A moment hierarchy for spins 5/2 on a polyhedron of 20 triangles and 6 quadrilaterals

All 18 sites have spin s = 5/2. H = Σ J Sᵢ·Sⱼ over 42 bonds:
J = 1 on the path 1–2–…–18, 1–8, 1–10, 1–11, 2–4, 2–18, 3–5, 3–17, 3–18, 4–6, 4–8, 5–15, 5–17, 6–15, 7–9, 7–14, 8–10, 9–12, 9–14, 10–12, 11–13, 11–18, 12–14, 13–16, 15–17, 16–18
It has 1.0×10¹⁴ states and 12 site symmetries. Enclose its ground-state energy E₀.

Bounds are rounded outwards (lower ones down, upper ones up). Gaps and percentages come from the printed bounds.

Luttinger–Tisza. As a matrix, J + diag(μ) ⪰ 0 for μ = 2.82 on {1,2,6,7,13,16}, 1.66 on {3,5,9,10,12,17} and 3.46 on {4,8,11,14,15,18}. Then H + ½Σ μSᵢ² is a sum of squares, and E₀ ≥ −½Σ μ s(s+1) = −½(6×2.82×8.75 + 6×1.66×8.75 + 6×3.46×8.75) ≥ −208.43. With s² instead, unentangled states have ⟨H⟩ ≥ −148.88.

Or split H into solvable pieces and their symmetry images, and add up the minima. S(A) sums the spins on the sites A:
  0.5 S(1,4)·S(2,8) ≥ −0.5×5×(5 + 1) = −15 [6 images]
  0.25 S(1,8,10)² ≥ 0.25×(1/2)×(3/2) = 0.1875 [12 images]
  0.25 S(3,4,5)² ≥ 0.25×(1/2)×(3/2) = 0.1875; likewise S(3,17,18)², S(5,15,17)², S(8,9,10)², S(9,12,14)² and S(10,11,12)²
  0.25 S(3,5,17)² ≥ 0.25×(1/2)×(3/2) = 0.1875; likewise S(9,10,12)²
Pairs in several pieces get their full J: 2×0.5 = 1 on 1–2, 1–8, 1–10, 3–4, 3–5, 4–8 (and pairs equivalent by symmetry). Subtract the squares' s(s+1) terms, 15×8.75 = 131.25. So E₀ ≥ −6×15 + 12×0.1875 + 6×0.1875 + 2×0.1875 − 131.25 = −217.5. Luttinger–Tisza's optimum would make 0.5 S(1,4)·S(2,8) ≈ −16.2, below its minimum.

Matrix-product states of spin 0 keeping 10, 30, 100 and 300 multiplets (97 s) certify E₀ ≤ −154.74, −162.53, −165.09 and −166.12. From below, minimize ⟨H⟩ over moments that obey ⟨O†O⟩ ≥ 0 for O in a growing span of operators, and two commutator conditions that any ground state meets. Quadratics are Sᵢ·Sⱼ, Sᵢ×Sⱼ and the symmetric traceless tensors SᵢᵃSⱼᵇ (also with i = j). Gaps are relative to the best trial energy, −166.12:
  the identity and the 18 spins, which is Luttinger–Tisza with the best μ (21 moments, <0.1 s): E₀ ≥ −208.30, gap 25%
  + quadratics on the 42 bonds (319 moments, 0.2 s): E₀ ≥ −171.17, gap 3.0%
  + quadratics on 102 pairs within distance 2 (989 moments, 2 s): E₀ ≥ −170.38, gap 2.6%
  + quadratics on all 153 pairs (1116 moments, 3 s): E₀ ≥ −169.81, gap 2.2%
  + ⟨[H, Sᵢ·Sⱼ×Sₖ]⟩ = 0 (1116 moments, 3 s): E₀ ≥ −169.73, gap 2.2%
  + ⟨[O†, [H, O]]⟩ ≥ 0 (1116 moments, 12 s): E₀ ≥ −169.32, gap 1.9%
So −9.407 ≤ E₀/18 ≤ −9.228. Entanglement gains at least −148.88 + 166.12 = 17.24, and the enclosure's width, 3.2, is 19% of that.

The quadratics gain 38.49 in reaching −169.81. That bound falls to −173.57 (10% of the gain lost) without Sᵢ·Sⱼ, falls to −199.08 (76% of the gain lost) without Sᵢ×Sⱼ and falls to −169.88 (under 1% of the gain lost) without the tensors.

Uncertified mean ⟨Sᵢ·Sⱼ⟩ in the last relaxation (trial state in brackets), for 66 of the 153 pairs:
  distance 1: −7.07 (−6.93) on 3 pairs like 1–2, −5.69 (−5.81) on 12 pairs like 1–8, −1.43 (−1.00) on 6 pairs like 1–10, −2.62 (−2.61) on 12 pairs like 3–4, −3.26 (−3.09) on 6 pairs like 3–5, −6.75 (−6.58) on 3 pairs like 4–8
  distance 2: 1.02 (0.55) on 6 pairs like 1–3
  distance 3: −2.56 (−2.51) on 12 pairs like 1–5
  distance 4: 5.56 (5.61) on 6 pairs like 1–15
The pieces' gap of 31% arises as the trial state's unrounded correlations give 0.5 S(1,4)·S(2,8) ≈ −12.6 against −15, 0.25 S(1,8,10)² ≈ 1.9 against 0.1875, 0.25 S(3,4,5)² ≈ 2.4 against 0.1875 and 0.25 S(3,5,17)² ≈ 1.9 against 0.1875.

With ⟨H⟩ at most the trial energy, quadratics and commutators certify that in any ground state ⟨Sᵢ·Sⱼ⟩, averaged over the 6 pairs like 1–10, is in [−3.16, 0.86], which leaves its sign open. Likewise S(S+1) ≤ 16.7, so the total spin is at most 3.